Ising star of four spins with a mode that stretches one bond

With Pauli matrices X, Y, Z, and no cut-off on the quanta, whose energy is the unit,
H = h + a†a + gV(a + a†), g = 0.8,
h = 0.5(X₁ + X₂ + X₃ + X₄) + 0.25(Z₁Z₂ + Z₁Z₃ + Z₁Z₄),
V = Z₁Z₂.
Enclose the lowest energy E.

Bounds are rounded outwards (lower ones down, upper ones up). Gaps come from the printed numbers.

h has the lowest level −2.095. With |A|² = A†A, dropping |a + gV|² leaves h − 0.64V² ≥ −2.736, where
V² = 1.
The bound ignores the commutators
C = [h, V] = −i(Y₁Z₂ + Z₁Y₂),
D = [V, C] = −2(X₁ + X₂),
C†C = 2 + 2X₁X₂.

Eigenstates have ⟨[H, Va]⟩ = ⟨(C − V)a − gV²⟩ = 0. Adding cg times this and its adjoint turns the square into |a + g(1 − c)V − gcC|², and leaves h − g²[(1 + c²)V² − c(1 − c)D + c²C†C]. Its lowest level, a lower bound on E for any c, is at least −2.554 at c = 0.1, −2.506 at 0.15, −2.486 at 0.2, −2.495 at 0.25 and −2.531 at 0.3 (near the best of eleven values tried, 7 ms in all). For c = 0.2 the operator is
h − 0.6656V² + 0.1024D − 0.0256C†C = −0.7168 + 0.2952(X₁ + X₂) + 0.5(X₃ + X₄) − 0.0512X₁X₂ + 0.25(Z₁Z₂ + Z₁Z₃ + Z₁Z₄).

The adiabatic bound works with the coordinate q = (a + a†)/2 instead. The zero-point energy of an oscillator of frequency κ gives a†a ≥ (1 − κ²)q² − (1 − κ)/2, and what is left can be minimized at each q. The lowest level of h + 1.6qV is concave in q, so it lies above its chords, and its slope is at most 1.6 in size. At q = −1, −0.8, …, 1 it is at least −2.767, −2.516, −2.3, −2.14, −2.066, −2.096, −2.222, −2.417, −2.654, −2.917, −3.196. With κ = 0.4 the worst piece is −1.801 − 1.395q + 0.84q² − 0.3, at q ≈ 0.830, so E ≥ −2.681. A finer and wider grid gives −2.680 at κ = 0.4, and a coherent state at q = 0.65 gives E ≤ −2.294.

Ritz gives −2.320 with 1 quantum, −2.377 with 2 and −2.39517 with 4. From below, E ≥ x if every 16×16 pivot Fₙ = h + n − x − (n + 1)g²VFₙ₊₁⁻¹V is positive, where a completed square shows Fₙ ≥ n/2 for large n. With that and Ritz at 16 quanta, E is in [−2.3956587, −2.3956586] (30 ms). Relative to the shift from h's level (≈ 0.301) the gaps are 113% (square), 30% (commutator) and 94% (adiabatic).

uncertified means | h | D | C†C
lowest level at c = 0 | −2.10 | 3.75 | 3.87
at c = 0.2 | −2.08 | 3.49 | 3.82
Ritz state, with ⟨a†a⟩ ≈ 0.28 | −1.93 | 2.77 | 3.81

As g varies, with the lower bounds on the left:
g | square | commutator (c) | adiabatic (κ) | E | coherent state
0.2 | −2.136 | −2.119 (0.2) | −2.167 (0.92) | [−2.111, −2.110] | −2.097
0.4 | −2.256 | −2.191 (0.2) | −2.281 (0.75) | [−2.159, −2.158] | −2.109
0.6 | −2.456 | −2.312 (0.2) | −2.447 (0.55) | [−2.249, −2.248] | −2.153
0.8 | −2.736 | −2.486 (0.2) | −2.680 (0.4) | [−2.396, −2.395] | −2.294
1.2 | −3.536 | −3.061 (0.15) | −3.406 (0.2) | [−2.984, −2.983] | −2.950
1.6 | −4.656 | −4.057 (0.1) | −4.487 (0.1) | [−4.021, −4.020] | −4.011